Free energy of a four-state model with exclusions on the square lattice

Each site of the infinite square lattice is in one of the states a, b, c, d. Nearest neighbours may not form the pairs ad, bc, cc or dd, in either order. The states have activities (1, 2, 2, 1). Bound κ = lim Z^(1/N), where Z sums these weights on a rectangle of N sites with free boundaries. The free energy per site is −kT ln κ.

Bounds are rounded outwards (lower ones down, upper ones up), and the gaps between them come from the printed numbers.

Let λₙ and μₙ be the growth factors of Z per row on an open strip and on a cylinder, with rows of n sites. Building Z column by column instead uses a matrix S that is symmetric, because the weights are mirror symmetric. Rayleigh's principle for S, with half of a strip as trial vector, gives κ^(n−m) ≥ λₙ/λₘ for odd m < n, and tr Sⁿ gives κⁿ ≤ μₙ for even n (Calkin–Wilf).

Each growth factor is the top eigenvalue of a transfer matrix T. Rows equivalent under spatial symmetry form one class. Entry (i, j) sums the weights of all rows of class j that can follow one of class i. Rows that are forbidden, or that nothing can follow, are left out.

Strip of 1, on a, b, c, d: T = [1 2 2 0; 1 2 0 1; 1 0 0 1; 0 2 2 0] has the characteristic factor x³ − 2x² − 8x + 4, so λ₁ ≈ 3.8201.
Strip of 2, on aa, ab, ac, bb, bd, cd: T = [1 4 4 4 0 0; 1 4 2 4 2 2; 1 2 2 0 2 2; 1 4 0 4 4 0; 0 2 2 4 2 2; 0 2 2 0 2 2] maps (48, 54, 28, 52, 41, 24) to (584, 658, 342, 636, 502, 294), so 584/48 ≤ λ₂ ≤ 294/24. Numerically, λ₂ ≈ 12.215. Closing it changes nothing, so μ₂ = λ₂.
Strip of 3, on aaa, aab, aac, aba, abb, abd, aca, acd, bab, bac, bbb, bbd, bdb, bdc, cac, cdc, dbd, dcd: T = [1 4 4 2 8 0 2 0 4 8 8 0 0 0 4 0 0 0; 1 4 2 2 8 2 2 2 4 4 8 4 0 0 0 0 0 0; 1 2 2 2 4 2 2 2 0 0 0 4 0 0 0 0 0 0; 1 4 4 2 8 0 0 0 4 8 8 0 4 8 4 4 0 0; 1 4 2 2 8 2 0 0 4 4 8 4 4 4 0 0 0 0; 0 2 2 0 4 0 0 0 4 8 8 0 4 8 4 4 0 0; 1 4 4 0 0 0 0 0 4 8 0 0 4 8 4 4 0 0; 0 2 2 0 0 0 0 0 4 8 0 0 4 8 4 4 0 0; 1 4 0 2 8 4 2 4 4 0 8 8 0 0 0 0 2 2; 1 2 0 2 4 4 2 4 0 0 0 4 0 0 0 0 2 2; 1 4 0 2 8 4 0 0 4 0 8 8 4 0 0 0 2 0; 0 2 2 0 4 0 0 0 4 4 8 4 4 4 0 0 0 0; 0 0 0 2 8 4 2 4 0 0 8 8 0 0 0 0 2 2; 0 0 0 2 4 4 2 4 0 0 0 4 0 0 0 0 2 2; 1 0 0 2 0 4 2 4 0 0 0 0 0 0 0 0 2 2; 0 0 0 2 0 4 2 4 0 0 0 0 0 0 0 0 2 2; 0 0 0 0 0 0 0 0 4 8 8 0 4 8 4 4 0 0; 0 0 0 0 0 0 0 0 4 8 0 0 4 8 4 4 0 0] maps (36, 38, 17, 43, 41, 33, 24, 21, 43, 21, 42, 30, 34, 18, 12, 11, 26, 18) to (1442, 1504, 672, 1718, 1622, 1322, 968, 822, 1702, 834, 1670, 1194, 1342, 722, 474, 438, 1048, 712), so 822/21 ≤ λ₃ ≤ 968/24. Numerically, λ₃ ≈ 39.720.
Cylinder of 3, on aaa, aab, aac, abb, bbb, bbd: T = [1 6 6 12 8 0; 1 6 4 12 8 4; 1 4 4 4 0 4; 1 6 2 12 8 8; 1 6 0 12 8 12; 0 2 2 8 8 8] maps (27, 29, 12, 31, 33, 23) to (909, 977, 407, 1045, 1113, 778), so 909/27 ≤ μ₃ ≤ 407/12. Numerically, μ₃ ≈ 33.738.
Cylinder of 4, on aaaa, aaab, aaac, aabb, abab, abac, abbb, abdb, abdc, acac, acdc, bbbb, bbbd, bdbd, bdcd, cdcd: T = [1 8 8 16 8 16 32 0 0 8 0 16 0 0 0 0; 1 8 6 16 8 12 32 4 8 4 4 16 8 0 0 0; 1 6 6 8 4 8 8 4 8 4 4 0 8 0 0 0; 1 8 4 16 8 8 32 8 8 0 0 16 16 0 0 0; 1 8 4 16 8 8 32 8 16 4 8 16 16 4 8 4; 1 6 4 8 4 8 8 8 16 4 8 0 8 4 8 4; 1 8 2 16 8 4 32 12 8 0 0 16 24 4 4 0; 0 2 2 8 4 8 24 8 16 4 8 16 16 4 8 4; 0 2 2 4 4 8 8 8 16 4 8 0 8 4 8 4; 1 4 4 0 4 8 0 8 16 4 8 0 0 4 8 4; 0 2 2 0 4 8 0 8 16 4 8 0 0 4 8 4; 1 8 0 16 8 0 32 16 0 0 0 16 32 8 0 0; 0 2 2 8 4 4 24 8 8 0 0 16 24 4 4 0; 0 0 0 0 4 8 16 8 16 4 8 16 16 4 8 4; 0 0 0 0 4 8 8 8 16 4 8 0 8 4 8 4; 0 0 0 0 4 8 0 8 16 4 8 0 0 4 8 4] maps (31, 35, 16, 36, 41, 21, 40, 32, 18, 13, 12, 41, 30, 26, 16, 11) to (3719, 4111, 1889, 4263, 4831, 2453, 4683, 3786, 2106, 1535, 1402, 4831, 3542, 3076, 1860, 1300), so 1860/16 ≤ μ₄ ≤ 3719/31. Numerically, μ₄ ≈ 117.66.

Each eigenvalue lies between a Rayleigh quotient and the largest ratio (Tv)ᵢ/vᵢ of a positive vector (Collatz–Wielandt), and what follows uses those enclosures unrounded, or the exact values. The table takes the best m, and gives the least gap so far in ln κ over the estimated entropy, Δ ≈ 0.73 per site. The time at n = 5 includes finding μ₅.
n | m | κ ≥ | κ ≤ | gap/Δ | time
2 | 1 | 3.1974 | 3.4950 | 12% | <0.01 s
3 | 1 | 3.2245 | – | 11% | <0.01 s
4 | 3 | 3.2653 | 3.2936 | 1.2% | <0.01 s
5 | 3 | 3.2677 | – | 1.1% | 0.01 s
6 | 5 | 3.2719 | 3.2766 | 0.20% | 0.04 s
7 | 5 | 3.2723 | – | 0.18% | 0.04 s
8 | 7 | 3.27286 | 3.27377 | 0.038% | 1 s
9 | 7 | 3.27290 | – | 0.036% | 2 s

Parity matters here: μ₃^(1/3) = 3.231 is below κ.

Altogether 3.27290 ≤ κ ≤ 3.27377, so 1.18567 ≤ ln κ ≤ 1.18595. With all weights raised to the powers 1 ∓ 0.05, μ₈ gives κ ≤ 3.20016 and κ ≤ 3.34996. As ln κ is convex in that power, chords to κ ≥ 3.27290 bound its slope, the mean log weight per site: 0.449 ≤ ⟨ln w⟩ ≤ 0.466. So the entropy has 0.719 ≤ ln κ − ⟨ln w⟩ ≤ 0.737.